Rydberg blockade on a 17-site patch of the maple-leaf lattice, at detuning Δ = 4

17 atoms sit on a triangular grid of spacing 1 (dots are empty):
 .   1   .   2   .
   3   4   5   .
 6   7   8   9   .
  10   .  11  12
 .  13  14  15  16
   .   .  17   .
A radius of 1.9 blockades 53 pairs. No such pair may be doubly excited. In units of half the Rabi frequency, H = −Σ σˣᵢ − Δk on the allowed configurations, where k counts excited atoms and Δ = 4. Bound the lowest energy E₀.

Bounds, including those on Hψ/ψ, ⟨k⟩ and the cliques' levels, are rounded outwards (lower ones down, upper ones up). Widths come from the printed bounds.

Keeping the blockade only inside the cliques {1}, {2}, {3,6,7,10}, {4,5,8,9}, {11,12,15,16}, {13,14,17} enlarges the space, which can only lower the energy. Each clique is then a superatom whose drive grows as √size, with lowest level −(4 + √(16 + 4×4))/2 > −4.829, −(4 + √(16 + 4×3))/2 > −4.646 and −(4 + √(16 + 4×1))/2 > −4.237, so E₀ ≥ −3×4.829 − 4.646 − 2×4.237 = −27.607.

Off-diagonal elements are ≤ 0, so E₀ ≥ min Hψ/ψ for any ψ > 0 (Barta). The N(k) configurations with k excitations leave at most F(k) atoms free to be excited. Take ψ = 1.6ᵏ. Then Hψ/ψ (last column) is lowest for an excited set that leaves the most free:
k | N | such a set | its free atoms | F | −k/1.6 − 4k − 1.6F ≥
0 | 1 | {} | {1…17} | 17 | −27.2
1 | 17 | {2} | {1,3,6,7,8,10…17} | 13 | −25.43
2 | 83 | {1,2} | {6,8,10…17} | 10 | −25.25
3 | 137 | {1,2,6} | {8,11…17} | 8 | −26.68
4 | 80 | {1,2,6,8} | {13,15,16,17} | 4 | −24.9
5 | 18 | {1,2,6,8,13} | {15,16} | 2 | −26.33
6 | 2 | {1,2,6,8,13,15} | {} | 0 | −27.75
So this ψ gives E₀ ≥ −27.75. From above, ψ = 6.5ᵏ weights the rows by N×42.25ᵏ, mostly k = 4 (1.8%), k = 5 (17.2%) and k = 6 (80.9%). The unrounded weights give ⟨k⟩ ≥ 5.789, so E₀ ≤ −(4 + 2/6.5)⟨k⟩ ≤ −24.93.

Now let ψ be any function of k. Barta gives E₀ ≥ −26.76 if every ratio r(k) = ψ(k+1)/ψ(k) has F(k)r(k) ≤ 26.76 − 4k − k/r(k−1). Rounding each down:
  r(0) = 26.76/17 → 1.574
  r(1) = (26.76 − 4 − 1/1.574)/13 → 1.701
  r(2) = (26.76 − 8 − 2/1.701)/10 → 1.758
  r(3) = (26.76 − 12 − 3/1.758)/8 → 1.631
  r(4) = (26.76 − 16 − 4/1.631)/4 → 2.076
  r(5) = (26.76 − 20 − 5/2.076)/2 → 2.175
and finally 26.76 − 24 − 6/2.175 ≈ 0.0014 ≥ 0. This is a tridiagonal eigenproblem with squared off-diagonals (k+1)F(k) = 17, 26, 30, 32, 20, 12. Rayleigh's upper bound replaces F(k) by its mean (k+1)N(k+1)/N(k), giving 17, 2²×83/17 ≈ 19.5, 3²×137/83 ≈ 14.9, 4²×80/137 ≈ 9.34, 5²×18/80 ≈ 5.63, 6²×2/18 ≈ 4.00.

Barta's and Rayleigh's bounds, each optimized separately, with parameters counted after symmetry and widths relative to the 1.63272 that driving provably gains below −24:
  ψ(k), from the two tridiagonal eigenvalues (6 parameters): [−26.7583, −24.9407], 111%
  a factor per excited atom (17 parameters, 0.1 s): [−25.8631, −25.6326], 14%
  × a function of k (22 parameters): [−25.6576, −25.6326], 1.5%
  × a factor per free atom (38 parameters, 0.3 s): [−25.6340, −25.6327], 0.080%
  × pair factors at distance 2 in the blockade graph (95 parameters, 0.7 s): [−25.63286, −25.63272], 0.0086%
  eigenvector (all 338 configurations): [−25.63273, −25.63272]

Eigenvectors also give E₀ ≥ −24.2274 at Δ = 3.75 and −27.0476 at 4.25. By concavity in Δ, the ground state's ⟨k⟩ lies between 4(25.63272 − 24.2274) = 5.62128 and 4(27.0476 − 25.63272) = 5.65952. So a measurement finds one of the 2 maximum independent sets with probability ≥ ⟨k⟩ − 5 ≥ 0.62128 (numerically 0.69).